Free energy of the Blume–Capel model on the trillium lattice with two types of bond

The infinite trillium lattice has sites A, B, C and D in each cell (x,y,z). With a bare letter meaning cell 0, the bonds of type 1 are the translates of A–B, A–B(0,1,0), A–C, A–C(0,0,−1), A–D(0,1,−1), A–D(1,1,−1), B–C(−1,0,0), B–D and C–D(1,0,0); those of type 2 are the translates of B–C, B–D(0,0,−1) and C–D(1,1,0). Each site has a spin σ = +1, 0 or −1. The Boltzmann weight has a factor (5/3)^(σᵢσⱼ) for each bond of type 1, (1/2)^(σᵢσⱼ) for each bond of type 2 and (1/6)^(σᵢ²) for each site. Z sums these weights on a box of N sites with free boundaries. Bound p = lim (ln Z)/N, which is −βf per site.

Bounds are rounded outwards (lower ones down, upper ones up), and the gaps between them come from the printed numbers.

Give the states +, 0, − independent probabilities (1/8, 3/4, 1/8) on every site. By Gibbs–Bogoliubov, p is at least any state's entropy plus its mean log weight, here 0.7356 + (1/4) ln(1/6), so p ≥ 0.2876.

Order the sites by z, then y, then x, then letter, and write the weight as a product of one factor W per site, which depends on that site and on a few earlier ones, its shield. Summing over the last site turns its W into a number R(shield), and so on backwards, so each site multiplies Z by between min R and max R. Moving a positive factor from some sites in one W to their translates in another leaves p unchanged, and can make R more even. Each site is numbered 0, and its shield 1, 2, … is the first k of its list, but always includes those before the semicolon, with which it interacts.
A: D(1,1,−1), D(0,1,−1), C(0,0,−1); D(0,0,−1), C(−1,0,0), A(0,−1,0), C(0,−1,0), D(1,0,−1)
B: A, C(−1,0,0), A(0,−1,0), D(0,0,−1); C(−1,−1,0), C(0,−1,0), D(1,0,−1), A(1,−1,0)
C: B, A; C(0,−1,0), D(1,0,−1), A(1,−1,0), D(1,1,−1), C(−1,0,0), C(1,−1,0)
D: B, C(−1,0,0), C(−1,−1,0); C(0,−1,0), D(−1,0,0), C, D(0,−1,0), D(−1,−1,0)
Shield states are listed up to reversing all spins.

With nothing moved, only the sites that interact with site 0 matter.
A: W = (5/3)^(σ₀σ₁ + σ₀σ₂ + σ₀σ₃) · (1/6)^(σ₀²), so R(+++) = 0.772 + 1 + 0.036 = 1.808, R(++0) = R(+0+) = R(0++) = 0.463 + 1 + 0.060 = 1.523, R(+0−) = R(+−0) = R(0+−) = R(000) = 2×0.1667 + 1 ≈ 1.333, and otherwise R = 1.378.
B: W = (5/3)^(σ₀σ₁ + σ₀σ₂ + σ₀σ₃) · (1/2)^(σ₀σ₄) · (1/6)^(σ₀²). The 41 sums run from R(+0−0) = 2×0.1667 + 1 ≈ 1.333 to R(+++−) = 1.543 + 1 + 0.018 = 2.561.
C: W = (5/3)^(σ₀σ₂) · (1/2)^(σ₀σ₁) · (1/6)^(σ₀²), so R(++) = 5/36 + 1 + 1/5 = 241/180, R(+0) = 1/12 + 1 + 1/3 = 17/12, R(+−) = 1/20 + 1 + 5/9 = 289/180, R(0+) = 5/18 + 1 + 1/10 = 62/45, R(00) = 2×1/6 + 1 = 4/3.
D: W = (5/3)^(σ₀σ₁ + σ₀σ₂) · (1/2)^(σ₀σ₃) · (1/6)^(σ₀²), so R(+++) = 1.351, R(++0) = 1.523, R(++−) = 0.926 + 1 + 0.030 = 1.956, R(+0+) = R(0++) = 1.339, R(+00) = R(0+0) = 1.378, R(+0−) = R(0+−) = 1.606, R(+−+) = R(+−−) = R(00+) = 1.417, R(+−0) = R(000) = 2×0.1667 + 1 ≈ 1.333.
Hence, rounding outwards, 1.333 × 1.333 × 4/3 × 1.333 ≤ e^(4p) ≤ 1.808 × 2.562 × 289/180 × 1.956, and 0.287 ≤ p ≤ 0.670.

At k = 2, move factors from 4 of B to 0 of D; 1,3 of A to 0,3 of D; 3,4 of B to 0,2 of A and 1,2 of C to 0,1 of B.
A: W = (5/3)^(σ₀σ₁ + σ₀σ₂ + σ₀σ₃) · (1/6)^(σ₀²) · (7/8)^(σ₁σ₃) · (4/5)^(σ₀σ₂), so R(+++) = 1.454, R(++0) = R(0++) = 1.445, R(++−) = R(+−−) = 0.254 + 1.143 + 0.143 = 1.540, R(+0+) = 1.333, R(+00) = R(00+) = 1.378, R(+0−) = 1.524, R(+−+) = 0.304 + 0.875 + 0.070 = 1.249, R(+−0) = R(0+−) = 1.342, R(0+0) = 1.347, R(000) = 1.333.
B: W = (5/3)^(σ₀σ₁ + σ₀σ₂ + σ₀σ₃) · (1/2)^(σ₀σ₄) · (1/6)^(σ₀²) · (5/4)^(σ₃σ₄ + σ₄²) · (8/9)^(σ₀σ₁). The 41 sums run from R(0+−0) = 2×0.1667 + 1 ≈ 1.333 to R(++−−) = 0.7716 + 1.5625 + 0.0879 = 2.422.
C: W = (5/3)^(σ₀σ₂) · (1/2)^(σ₀σ₁) · (1/6)^(σ₀²) · (9/8)^(σ₁σ₂), so R(++) = 5/32 + 9/8 + 9/40 = 241/160, R(+0) = 1/12 + 1 + 1/3 = 17/12, R(+−) = 2/45 + 8/9 + 40/81 = 578/405, R(0+) = 5/18 + 1 + 1/10 = 62/45, R(00) = 2×1/6 + 1 = 4/3.
D: W = (5/3)^(σ₀σ₁ + σ₀σ₂) · (1/2)^(σ₀σ₃) · (1/6)^(σ₀²) · (4/5)^(σ₀²) · (8/7)^(σ₀σ₃), so R(+++) = 1.296, R(++0) = 1.418, R(++−) = 0.6481 + 1 + 0.0274 ≈ 1.676, R(+0+) = R(0++) = 1.267, R(+00) = R(0+0) = 1.302, R(+0−) = R(0+−) = 1.435, R(+−+) = R(+−−) = R(00+) = 1.310, R(+−0) = R(000) = 2×0.1333 + 1 ≈ 1.267.
Hence, rounding outwards, 1.248 × 1.333 × 4/3 × 1.266 ≤ e^(4p) ≤ 1.540 × 2.422 × 241/160 × 1.676, and 0.258 ≤ p ≤ 0.561.

At k = 4, move factors from 1,3 of A to 0,3 of D; 2,3 of A to 0,4 of D; 3,4 of B to 0,2 of A; 2,4 of B to 0,4 of C; 1,2 of C to 0,1 of B; 1,2 of D to 0,2 of B and 2,3 of D to 0,3 of C.
A: W = (5/3)^(σ₀σ₁ + σ₀σ₂ + σ₀σ₃) · (1/6)^(σ₀²) · (11/12)^(σ₁σ₃) · (26/27)^(σ₂σ₃) · (7/8)^(σ₀σ₂). The 41 sums run from R(000+) = 2×0.1667 + 1 ≈ 1.333 to R(++−+) = 0.2753 + 1.1329 + 0.1295 ≈ 1.538.
B: W = (5/3)^(σ₀σ₁ + σ₀σ₂ + σ₀σ₃) · (1/2)^(σ₀σ₄) · (1/6)^(σ₀²) · (8/7)^(σ₃σ₄) · (7/6)^(σ₂σ₄) · (8/9)^(σ₀σ₁) · (14/13)^(σ₀σ₂). The 41 sums run from R(+−0+) = 0.059 + 0.857 + 0.346 = 1.262 to R(++++) = 0.4924 + 1.3333 + 0.1003 = 1.926.
C: W = (5/3)^(σ₀σ₂) · (1/2)^(σ₀σ₁) · (1/6)^(σ₀²) · (6/7)^(σ₀σ₄) · (9/8)^(σ₁σ₂) · (11/12)^(σ₀σ₃). The 41 sums run from R(0000) = 2×0.1667 + 1 ≈ 1.333 to R(+−++) = 0.0349 + 0.8889 + 0.6285 ≈ 1.552.
D: W = (5/3)^(σ₀σ₁ + σ₀σ₂) · (1/2)^(σ₀σ₃) · (1/6)^(σ₀²) · (12/11)^(σ₀σ₃ + σ₂σ₃) · (27/26)^(σ₀σ₄) · (13/14)^(σ₁σ₂). The 41 sums run from R(0000) = 2×0.1667 + 1 ≈ 1.333 to R(+−−+) = 0.3728 + 1.1748 + 0.1028 ≈ 1.650.
Hence, rounding outwards, 1.333 × 1.262 × 1.333 × 1.333 ≤ e^(4p) ≤ 1.538 × 1.927 × 1.553 × 1.651, and 0.273 ≤ p ≤ 0.508.

Next, arbitrary moved factors are optimized for each side separately, the lower one by a local search. The upper bound is then the Markov entropy decomposition, which replaces the entropy per site by that of a site given its shield. Gaps are relative to Δ = p + 0.0959, the gain over uniformly random states, which is 0.417 at the midpoint of the best bounds.
k | shield states | p ≥ | p ≤ | gap/Δ | time
2 | 74 | 0.297 | 0.357 | 14% | 0.2 s
3 | 83 | 0.297 | 0.354 | 14% | 0.2 s
4 | 164 | 0.300 | 0.351 | 12% | 0.2 s
5 | 488 | 0.311 | 0.333 | 5.3% | 0.4 s
6 | 1,460 | 0.314 | 0.328 | 3.4% | 1 s
7 | 4,376 | 0.315 | 0.327 | 2.9% | 5 s
8 | 13,124 | 0.3171 | 0.3249 | 1.9% | 26 s

The Bethe approximation, 0.3235, is not excluded by the bounds. At k = 5, the upper bound is 0.670 with nothing moved, 0.436 with one-site factors and 0.333 with pairs, as with all factors.

The local distribution that attains the k = 8 upper bound has, uncertified, ⟨σᵢσⱼ⟩ = 0.052 on type 1, ⟨σᵢσⱼ⟩ = −0.061 on type 2 and ⟨σᵢ²⟩ = 0.309, against 0, 0 and 0.250 in the product state. With the weight (1/6)^(σᵢ²) changed to w^(σᵢ²), w = 2/15 gives p ≤ 0.2622 and w = 5/24 gives p ≤ 0.4007. As p is convex in ln w, with slope ⟨σᵢ²⟩, chords to p ≥ 0.3171 prove 0.24 ≤ ⟨σᵢ²⟩ ≤ 0.38, averaged over sites.